A particle in an octomino

A B · C ·
D E F G H

A to H are unit squares. Bound the lowest eigenvalue λ of the continuum −∇² in the lettered region, with ψ = 0 on its walls. Then bound the probabilities of some well-occupied squares.

Bounds, including those on probabilities, are rounded outwards (lower ones down, upper ones up). Gaps and the probabilities' ranges come from the printed bounds.

Enlarging the region lowers λ, so the enclosing 5×2 box gives λ ≥ π²(1/25 + 1/4) ≥ 2.862. Rounding it into a disc of the same area 8 also lowers it (Faber–Krahn), so λ ≥ 2.4048²π/8 ≥ 2.271. Along a wall-to-wall chord of length ℓ, the kinetic energy is at least π²/ℓ² per unit probability. Summed over the axis-parallel chords through a point, 1/ℓ² is 1/25 + 1/4 = 29/100 in D, E and G; 1/4 + 1/4 = 1/2 in A and B; 1/25 + 1 = 26/25 in F and H; 1/4 + 1 = 5/4 in C. So λ ≥ 29π²/100 ≥ 2.862.

The inscribed 2×2 rectangle ABDE gives λ ≤ π²/2 ≤ 4.935. A better trial state mixes the normalized ground states of two rectangles, each extended by zero: u₁ on ABDE (2×2, level 4.935) and u₂ on DEFGH (5×1, level 10.27). Where they overlap, (∫uᵢuⱼ, ∫∇uᵢ·∇uⱼ) is (0.273, 0.784) for u₁u₂. These are rounded to the safe side, and ψ = 10u₁ + u₂ has ∫ψ² ≥ 106.46 and ∫|∇ψ|² ≤ 519.45, so λ ≤ 4.880.

Hersch's method gives each shared edge its own number p, and adds p∫ψ² over that edge to the energy on one side and −p∫ψ² on the other, which changes nothing in total. Each square then separates into intervals with these Robin coefficients at their ends (∞ at walls), and λ is at least the lowest square's level. The table gives each interval's two coefficients and its ground state, with rounded constants and coordinates measured within the square, and adds up the exact levels, each rounded down.

square | x ends: ground state | y ends: ground state | level ≥
A | (∞, −0.19): sin(1.44x) | (0.02, ∞): sin(1.58(1−y)) | 2.07 + 2.50 = 4.57
B | (0.19, ∞): sin(1.68(1−x)) | (−0.34, ∞): sin(1.32(1−y)) | 2.83 + 1.73 = 4.56
C | (∞, ∞): sin(πx) | (−2.34, ∞): sinh(2.29(1−y)) | 9.86 − 5.26 = 4.60
D | (∞, −0.16): sin(1.46x) | (∞, −0.02): sin(1.56y) | 2.13 + 2.42 = 4.55
E | (0.16, 2.28): sin(1.21(1−x) + 0.49) | (∞, 0.34): sin(1.76y) | 1.47 + 3.10 = 4.57
F | (−2.28, 1.1): cosh(2.30(1−x) + 0.52) | (∞, ∞): sin(πy) | −5.28 + 9.86 = 4.58
G | (−1.1, 2.34): sinh(0.980(1−x) + 0.45) | (∞, 2.34): sin(2.35y) | −0.97 + 5.53 = 4.56
H | (−2.34, ∞): sinh(2.29(1−x)) | (∞, ∞): sin(πy) | −5.26 + 9.86 = 4.60

Hence λ ≥ 4.55, set by D. Subdividing tightens this. Each row below uses the optimal p on its grid for the lower bound, and Rayleigh–Ritz with piecewise biquadratic functions for the upper one. Graded parts grow as 1:3:5:… from both ends.

parts per side | numbers p | functions | lower | upper | gap/upper | time
1 | 8 | 17 | 4.57 | 4.77 | 4.2% | 7 ms
2 equal | 48 | 97 | 4.622 | 4.714 | 2.0% | 10 ms
4 equal | 224 | 449 | 4.661 | 4.704 | 0.91% | 30 ms
8 equal | 960 | 1921 | 4.681 | 4.701 | 0.43% | 0.1 s
8 graded | 960 | 1921 | 4.6900 | 4.6991 | 0.19% | 0.1 s
16 graded | 3968 | 7937 | 4.6961 | 4.6988 | 0.057% | 0.5 s

The certificate's 4.55 closes 92% of the gap between the chords' 2.862 and the upper bound 4.6988.

Add a potential ±v where the ground state has probability P. As a trial state it gives λ(±v) ≤ λ ± vP, so with λ ≤ 4.6988, Hersch's lower bounds on λ(+v) and λ(−v) confine P.

place | v | λ(+v) ≥ | λ(−v) ≥ | proved range of P | best trial state
E | 0.5 | 4.8405 | 4.5381 | 28.3% to 32.2% | 30.2%
B | 0.5 | 4.8126 | 4.5689 | 22.7% to 26.0% | 24.3%
D | 0.5 | 4.8034 | 4.5780 | 20.9% to 24.2% | 22.6%
A | 0.5 | 4.7995 | 4.5817 | 20.1% to 23.5% | 21.8%